Barta's bound for the XY model on a polyhedron of 20 triangles and 2 quadrilaterals

For 14 spins 1/2, H = Σ (−SᵢˣSⱼˣ − SᵢʸSⱼʸ) over 34 bonds: the path 1–2–…–14, 1–4, 1–5, 2–5, 2–6, 2–7, 3–7, 4–7, 4–8, 5–8, 5–14, 6–9, 6–13, 6–14, 7–9, 8–11, 8–14, 9–11, 9–13, 10–13, 11–14, 12–14. Bound the lowest energy E with total Sᶻ = 0, and the step from E to the lowest energy with Sᶻ = 1.

Bounds are rounded outwards (lower ones down, upper ones up) unless marked “about”, and the stars' minima are rounded down. Errors and the step's range come from the printed bounds.

Every exchange element is −1/2, though the graph has odd loops, so E ≥ min Hψ/ψ for any ψ > 0 on the 3432 configurations with 7 spins down. If a counts antiparallel bonds, ψ = 1 has Hψ/ψ = −0.5a. As a is at most 24 and averages 34×2×7×7/(14×13) = 238/13, −12 ≤ E ≤ −9.153.

Take ψ = tᵃ with t = 1.08. Exchanging an antiparallel bond's spins adds −½t^(the change in a) to the diagonal energy. The worst configuration at each a:
a | configurations | down spins of the worst | Hψ/ψ
24 | 20 | {2,4,6,8,9,10,12} | −½(2 + 3t⁻¹ + 9t⁻² + 4t⁻³ + 4t⁻⁴ + 2t⁻⁵) ≥ −9.986
23 | 56 | {1,3,5,6,8,9,12} | −½(t + 1 + 6t⁻¹ + 9t⁻² + 4t⁻³ + 2t⁻⁴) ≥ −9.999
22 | 208 | {2,4,5,6,9,10,12} | −½(3t² + 4 + 6t⁻¹ + 5t⁻² + 2t⁻³ + 2t⁻⁴) ≥ −10.200
21 | 376 | {4,5,6,7,9,10,12} | −½(t² + 4t + 6 + 6t⁻¹ + 3t⁻² + t⁻⁴) ≥ −10.175
20 | 488 | {1,4,6,7,9,11,12} | −½(8t + 8 + 4t⁻¹) ≥ −10.172
19 | 488 | {2,5,6,7,9,10,12} | −½(t⁴ + t³ + 4t² + 4t + 3 + 3t⁻¹ + 2t⁻² + t⁻⁴) ≥ −9.917
18 | 552 | {1,2,6,7,9,11,12} | −½(2t³ + 6t² + 8t + 2) ≥ −10.079
17 | 520 | {1,2,6,7,8,9,11} | −½(t⁵ + 4t³ + 4t² + 3t + 4 + t⁻¹) ≥ −9.670
16 | 308 | {1,4,7,8,9,11,12} | −½(4t⁴ + 4t³ + 4t² + 4t) ≥ −9.734
15 | 184 | {1,3,4,8,9,10,11} | −½(t⁶ + t⁵ + 3t⁴ + 2t³ + 3t² + 2t + 2 + t⁻¹) ≥ −9.122
14 | 136 | {1,4,7…11} | −½(2t⁶ + 2t⁵ + 4t⁴ + 2t³ + 2t² + 2t) ≥ −9.284
13 | 64 | {1,2,4,5,6,7,9} | −½(2t⁶ + t⁵ + t³ + 3t² + 4t + 1 + t⁻²) ≥ −7.790
12 | 20 | {3,4,7…11} | −½(4t⁶ + 4t⁵ + 4t⁴) ≥ −8.834
11 | 8 | {1,2,4…8} | −½(t⁶ + 2t⁵ + t⁴ + 6t² + t) ≥ −6.983
8 | 4 | {1…7} | −½(2t⁶ + 2t⁵ + 4t⁴) ≥ −5.778
So E ≥ −10.200. Raising t worsens the row a = 20, and lowering it a = 22. Numerically, those values of a hold 19% and 12% of the true state's weight.

For comparison, a star of d bonds with Sᶻ = m has its lowest level at −Δ/4 − ½√((d+1)²/4 + (Δ² − 1)m²) if |m| ≤ (d − 1)/2, where Δ = 0 is the zz coupling. Its polarized states, at Δd/4, lie higher. H is half the sum of the stars of 3, 5 and 6 bonds around every site, with the minima −4/4, −6/4 and −½√(3.5² − 1×0.5²), so E ≥ ½(−4×1 − 4×1.5 − 6×1.733) = −10.199.

The eigenvector certifies −9.51342 ≤ E ≤ −9.51341. Barta's and Rayleigh's bounds, each optimized, with parameters counted after symmetry and errors relative to that upper end:
  tᵃ (1 parameter): −10.178 (7.0%) and −9.459 (0.57%)
  a factor per bond (6 parameters): −9.942 (4.5%) and −9.478 (0.37%)
  + pairs at distance 2 (16 parameters, 0.1 s): −9.621 (1.1%) and −9.51297 (0.0046%)
  + all pairs (18 parameters): −9.615 (1.1%) and −9.51298 (0.0045%)
Rayleigh's best t is about 1.116, and at its unrounded value Barta's bound is about −10.6.

With 6 spins down, such functions give [−9.442, −9.32956]. So by them alone the step lies between −9.442 + 9.51298 = 0.07098 and −9.32956 + 9.615 = 0.28544. That sector's eigenvector certifies [−9.33015, −9.33014], and the two eigenvectors narrow the difference to [0.18326, 0.18328].